Combining N-representability conditions on a budget: 8 electrons in 7 orbitals of carbonyl selenide with its C–Se bond stretched to 2.30 Å

Carbonyl selenide (COSe, SMILES O=C=[Se]), with its C–Se bond stretched from 1.67 to 2.30 Å. It lies along z. Bond lengths in Å: O–C 1.15. We keep 8 electrons in 7 localized RHF/def2-SVP orbitals, and freeze the other 40. Filled in the mean field: 1 = σ(C–Se), 2 = s(Se), 3 = πx(O–C), 4 = πy(O–C). Empty: 5 = πx*(O–C), 6 = πy*(O–C), 7 = σ*(C–Se).

H = Σ h_pq E_pq + ½ Σ (pq|rs)(E_pq E_rs − δ_qr E_ps), where E_pq = a_p†a_q + b_p†b_q, and a and b annihilate up and down electrons. Our bounds are for this finite model, defined by these rounded integrals, with h_pq = h_qp, (pq|rs) = (qp|rs) = (rs|pq) and all others zero. Repulsion integrals under 2 were replaced by their mean field. All energies are in millihartree.
h11 = −3226, h22 = −2481, h33 = −3492, h44 = −3492, h55 = −3028, h66 = −3028, h77 = −2168, h12 = −119, h17 = −284, h27 = 244, h35 = −78, h46 = −78
(11|11) = 612, (11|22) = 275, (11|33) = 351, (11|44) = 351, (11|55) = 485, (11|66) = 485, (11|77) = 361, (22|22) = 487, (22|33) = 161, (22|44) = 161, (22|55) = 206, (22|66) = 206, (22|77) = 419, (33|33) = 648, (33|44) = 592, (33|55) = 517, (33|66) = 484, (33|77) = 206, (44|44) = 648, (44|55) = 484, (44|66) = 517, (44|77) = 206, (55|55) = 557, (55|66) = 511, (55|77) = 273, (66|66) = 557, (66|77) = 273, (77|77) = 419
(12|12) = 10, (13|13) = 14, (14|14) = 14, (15|15) = 64, (16|16) = 64, (17|17) = 70, (25|25) = 4, (26|26) = 4, (27|27) = 83, (34|34) = 28, (35|35) = 137, (36|36) = 13, (37|37) = 2, (45|45) = 13, (46|46) = 137, (47|47) = 2, (56|56) = 23, (57|57) = 12, (67|67) = 12
(11|12) = 15, (11|17) = 111, (11|27) = −68, (11|35) = −98, (11|46) = −98, (22|12) = 2, (22|17) = −58, (22|27) = 8, (22|35) = −27, (22|46) = −27, (33|17) = 68, (33|27) = −30, (33|35) = 113, (33|46) = 97, (44|17) = 68, (44|27) = −30, (44|35) = 97, (44|46) = 113, (55|17) = 104, (55|27) = −43, (55|35) = −24, (55|46) = −16, (66|17) = 104, (66|27) = −43, (66|35) = −16, (66|46) = −24, (77|12) = 9, (77|17) = −22, (77|27) = −15, (77|35) = −44, (77|46) = −44
(12|17) = −6, (12|27) = −26, (13|15) = −29, (13|25) = 2, (13|37) = 5, (13|57) = −12, (14|16) = −29, (14|26) = 2, (14|47) = 5, (14|67) = −12, (15|23) = 2, (15|25) = −5, (15|37) = −11, (15|57) = 26, (16|24) = 2, (16|26) = −5, (16|47) = −11, (16|67) = 26, (17|27) = −7, (17|35) = −28, (17|46) = −28, (25|57) = −2, (26|67) = −2, (27|35) = 10, (27|46) = 10, (34|36) = 8, (34|45) = 8, (34|56) = 17, (35|46) = 111, (36|45) = 13, (36|56) = −4, (37|57) = −5, (45|56) = −4, (47|67) = −5

What is the best lower bound on the energy E of the lowest singlet that we can find, if the conditions that we add to P, Q and G may cost 3000 in all? The variational 2-RDM (two-electron reduced density matrix) lower bound, or bootstrap, is a semidefinite program. Its unknowns are the one- and two-body moments (expectation values), and it minimizes ⟨H⟩ under conditions that the true state meets. The moments that it finds, the minimizer, need not be those of any state. They can be taken real, and averaged over spin rotations and the changes of orbitals' signs that leave H unchanged. We start with the sum rules ⟨N⟩ = 8, ⟨E_pq N⟩ = 8⟨E_pq⟩ and ⟨S²⟩ = 0, and with ⟨O†O⟩ ≥ 0 for every O that removes two electrons (the P condition), adds two (Q) or moves one (G).

For orbital 1, say, α1 = a1†a1, β1 = b1†b1, α1′ = 1 − α1, n1 = E11, m1 = 2 − n1, S1 is its spin, and z1, s1 and d1 project on zero, single and double occupation. A configuration lists the number of electrons in each orbital. The upper bound comes from a truncated configuration-interaction (CI) trial state, here CISDT (up to three electrons moved from 2222000), at −15638.340. Its main configurations, with their weights rounded down, are 2222000 93.2%, 2211110 2.0%, 2202200 1.1%, 2220020 1.1%, 2022002 0.44%, 0222002 0.31%. We build several such states with the help of full CI, which is affordable here, and pick one with a small error. Full CI also guides the search, by showing how much is left to gain. Numbers are computed in floating point unless they are called proved. Proved bounds are rounded outwards. Unproved energies and gains can be off by 1 in their last digit, as we round them so that they add up. Working uses the printed numbers, an expectation value given without working uses the unrounded moments, and a 0 may be a small number rounded.

P, Q and G give −15650.570, which leaves a gap of 12.230. We show a few of the moments, rounded, in units of 10⁻⁴. We mostly pick ones that differ a lot from the trial state's, or that a test below depends on.
moment | meaning | trial state | minimizer
z1 | σ(C–Se) empty | 95 | 181
m1m3 | holes in σ(C–Se) times holes in πx(O–C) | 24 | 341
m1m4 | holes in σ(C–Se) times holes in πy(O–C) | 24 | 341
m1n7 | holes in σ(C–Se) times electrons in σ*(C–Se) | 187 | 494
m2n7 | holes in s(Se) times electrons in σ*(C–Se) | 193 | 323
S1·S3 | spin correlation of σ(C–Se) and πx(O–C) | −13 | −32
E53E64 | electrons from πx(O–C) to πx*(O–C) and from πy(O–C) to πy*(O–C) | −2667 | −2949
Against the trial state, the minimizer changes the terms of H that move no electrons by +17.26. Among the others, it saves most on moving two electrons from πx(O–C) and πy(O–C) to πx*(O–C) and πy*(O–C) (−6.52), then a pair from πx(O–C) to πx*(O–C) (−4.77), then a pair from πy(O–C) to πy*(O–C) (−4.77).
With K = n5 + n6 + n7 electrons excited, ⟨K(K − 1)⟩/⟨K⟩ would be 1 for double excitations alone. It is 1.03 in the trial state and 1.73 in the minimizer, whose excitations come in larger bunches.

Erdahl's T1 condition is ⟨O†O + OO†⟩ ≥ 0 for any sum O of products of three annihilators. The three-body terms cancel. T2 is like T1, but for products of a creator followed by two annihilators. The negative eigenvalues of the whole T1 matrix, over spin orbitals, add up to −2001 in those units, with most weight on products of the orbitals 156 (14%), 127 (11%), 157 (6%) and 167 (6%). Those of T2 add up to −10508, led by 1†34 (3%), 3†16 (3%), 4†15 (3%) and 1†15 (3%).

To find the numbered tests, we scan thousands of simple inequalities at the minimizer, and pick a few that it breaks, favouring short ones with a large estimated gain.

(1) X = m1 + m2 − n7, or 4 less the electrons in σ(C–Se), s(Se) and σ*(C–Se), takes integer values, so X² ≥ X.
⟨X⟩ = ⟨m1 + m2 − n7⟩ = 409 + 165 − 381 = 193
⟨X²⟩ = ⟨m1 + m2 + n7 + 2 z1 + 2 z2 + 2 d7 + 2 m1m2 − 2 m1n7 − 2 m2n7⟩ = 409 + 165 + 381 + 2(181) + 2(72) + 2(138) + 2(18) − 2(494) − 2(323) = 139
⟨½X(X − 1)⟩ = ½(139) − ½(193) = −27, which is impossible. The trial state gives 66.

(2) The spin of σ(C–Se) can't pair fully with πx(O–C) and πy(O–C) at once. They have spin j ≤ 1, and its product with a spin ½ is at least −(j + 1)/2. So S1·(S3 + S4) ≥ −s1.
⟨s1 + S1·S3 + S1·S4⟩ = 48 + (−32) + (−32) = −16, which is impossible. The trial state gives 27.1.

(3) X = α1′ + α2′ − α7 takes integer values, so X(X − 1) ≥ 0.
⟨½X(X − 1)⟩ = ⟨α7 + α1′α2′ − α1′α7 − α2′α7⟩ = 190 + 0 − 126 − 81 = −17, which is impossible. The trial state gives 7.2. Mixing in 17/24.2 ≈ 70% of the trial state would repair it, so alone it can close at most that much of the gap.

(4) W = 3 S1·S4 + 2 S1·S3 vanishes unless σ(C–Se) has an unpaired electron. If only orbital 4 has one too, W ≥ −9/4, and if only 3 has, W ≥ −3/2. If both have, W is 5/4 in the quartet and −5/4 ± ½√7 in the doublets. So, rounding down, W ≥ −(21/8) s1.
⟨(21/8) s1 + 3 S1·S4 + 2 S1·S3⟩ = (21/8)(48) + 3(−32) + 2(−32) = −34, which is impossible. The trial state gives 75. So alone it can close at most 34/109 ≈ 31% of the gap.

Three sets in braces give the orbitals for each of O's three factors. Doublet or quartet limits O to that spin. We can ask that a few orbitals have a positive reduced density matrix, with only the electron numbers and spins that the other orbitals can complete. Its higher moments are new unknowns, shared with any other condition on those orbitals.
A condition's cost is its number of Lagrange multipliers: one for an equation or inequality, and r(r + 1)/2 for each spin block with r rows, which makes 3724 for P, Q and G. Its least eigenvalue is that of its matrix at the current minimizer, in the moments' units, with a row for each distinct product of operators. Its gain is the rise in the bound when we add it and solve again. A density matrix has a row for each allowed state. Higher moments are chosen to make the least eigenvalue as large as possible, even where kept conditions share them.
These are the candidates, each tried on its own. Some come from the tests. The others are of types drawn at random, with any orbitals picked from many choices for a large estimated gain, at this minimizer or at the one with another candidate added.
condition | cost | least eigenvalue | gain
(a) (3) alone | 1 | – | 0.170
(b) (4) alone | 1 | – | 0.032
(c) density matrices of {1,2,7}, {1,3,5}, {1,4,6} and {1,4,7} | 420 | −4.9 | 2.823
(d) T1 on {1,2,3}{1,5,7}{3,5,7} | 583 | −50 | 1.385
(e) density matrix of {1,3,5,7} | 902 | −2.0 | 2.209
(f) quartet T2 on {1,5,6}†{1,4,5,6,7}{3,4,5,6,7} | 1035 | −41 | 2.740
(g) T1 on {5,6,7}{1,3,4,5}{1,4,6,7} | 1786 | −82 | 2.349
(h) T2 on {1,2,4,6,7}†{4,6}{1,4,7} | 1865 | −62 | 1.393

Do the gains add? We try some pairs.
conditions | cost | sum of their gains | gain together
(a) and (b) | 2 | 0.202 | 0.220
(a) and (f) | 1036 | 2.910 | 2.941
(a) and (h) | 1866 | 1.563 | 1.676
(b) and (d) | 584 | 1.417 | 1.440
(c) and (d) | 1003 | 4.208 | 3.234
(c) and (e) | 1322 | 5.032 | 4.843
(c) and (g) | 2206 | 5.172 | 4.807
(c) and (h) | 2285 | 4.216 | 3.833
(d) and (e) | 1485 | 3.594 | 2.966
(d) and (g) | 2369 | 3.734 | 3.887
(e) and (f) | 1937 | 4.949 | 3.445
(e) and (h) | 2767 | 3.602 | 4.432
Of these pairs, (e) and (f) overlap most, by 1.504. (e) and (h) help each other most, by 0.830.

These are all the combinations that fit the budget and leave no room for another candidate.
conditions | cost | sum of their gains | gain together
(a), (b), (c), (d), (e) and (f) | 2942 | 9.359 | 5.357
(a), (b), (c), (d) and (g) | 2791 | 6.759 | 4.852
(a), (b), (c), (d) and (h) | 2870 | 5.803 | 4.327
(a), (b), (e) and (g) | 2690 | 4.760 | 4.238
(a), (b), (e) and (h) | 2769 | 3.804 | 4.462
(a), (b), (f) and (g) | 2823 | 5.291 | 3.612
(a), (b), (f) and (h) | 2902 | 4.335 | 3.273
We keep (a), (b), (c), (d), (e) and (f). Adding up the separate gains would have made the same choice.

The gap is now 6.873. What is still wrong with the minimizer?
moment | meaning | trial state | minimizer
m1m4 | holes in σ(C–Se) times holes in πy(O–C) | 24 | 192
m4n6 | holes in πy(O–C) times electrons in πy*(O–C) | 745 | 934
n6n7 | electrons in πy*(O–C) times electrons in σ*(C–Se) | 23 | 190
E61² | a pair from σ(C–Se) to πy*(O–C) | −1068 | −1245
E64² | a pair from πy(O–C) to πy*(O–C) | −2031 | −2418
Against the trial state, the minimizer changes the terms of H that move no electrons by +14.02. Among the others, it saves most on moving a pair from πy(O–C) to πy*(O–C) (−5.31), then a pair from πx(O–C) to πx*(O–C) (−4.37), then two electrons from πx(O–C) and πy(O–C) to πx*(O–C) and πy*(O–C) (−3.13).
⟨K(K − 1)⟩/⟨K⟩ is 1.39, against 1.03 in the trial state.

The negative eigenvalues of T1 add up to −754, led by 156 (9%), 127 (8%), 466 (6%) and 457 (4%). Those of T2 add up to −4039, led by 4†16 (4%), 4†46 (3%), 1†16 (3%) and 4†15 (3%).

(5) This tests the amplitude for moving a pair from σ(C–Se) to πy*(O–C) with the T1 operators u = a4a6b6, v = b3a5a6 and w = a1b1a4, writing (u,v) for ⟨u†v + vu†⟩.
(u,u) = ⟨α4α6β6 + α4′α6′β6′⟩ = ⟨α4′ − α4′α6 − α4′β6 + α6β6⟩ = 302 − 289 − 178 + 208 = 43
(v,v) = ⟨β3α5α6 + β3′α5′α6′⟩ = ⟨β3′ − β3′α5 − β3′α6 + α5α6⟩ = 288 − 165 − 90 + 75 = 108
(w,w) = ⟨α1β1α4 + α1′β1′α4′⟩ = ⟨1 − α1′ − β1′ − α4′ + α1′β1′ + α1′α4′ + β1′α4′⟩ = 10000 − 164 − 164 − 302 + 127 + 44 + 52 = 9593
(u,v) = ⟨a4†b6†b3a5⟩ = −38
(u,w) = ⟨a6†b6†b1a1⟩ = −622
(v,w) = 0
For O = 15u + 5v + w, (O,O) = 225(43) + 25(108) + 9593 + 150(−38) + 30(−622) + 10(0) = −2392, which is impossible. The trial state gives 2073.

T2′ extends T2 by letting each of its two squares add its own single annihilators, on any of the same orbitals, to O.
Leaving out each addition in turn would lose 0.000, 0.000, 1.183, 0.024, 0.699 and 0.514. So (3), for one, could now be dropped. For comparison, P, Q and G would leave 5.889 with all of T1 at a cost of 6958, or 2.688 with all of T2′ at a cost of 74781.

For the conditions that we kept, the Lagrange multipliers write H as a constant plus terms with nonnegative expectation values (a sum-of-squares certificate, too long to print). Rounding them and the trial state, checking in exact arithmetic and rounding the result outwards proves −15645.213 ≤ E ≤ −15638.339.
Evaluating the certificate in the trial state shows where the remaining gap is, rounded so as to add up: 0.293 in P, 0.621 in Q, 4.171 in G, 0.714 in the density matrices of {1,2,7}, {1,3,5}, {1,4,6} and {1,4,7}, 0.067 in T1 on {1,2,3}{1,5,7}{3,5,7}, 0.341 in the density matrix of {1,3,5,7} and 0.666 in quartet T2 on {1,5,6}†{1,4,5,6,7}{3,4,5,6,7}. The other conditions have under 0.001 each. Full CI gives −15640.590, so 2.250 of the gap is the trial state's own error.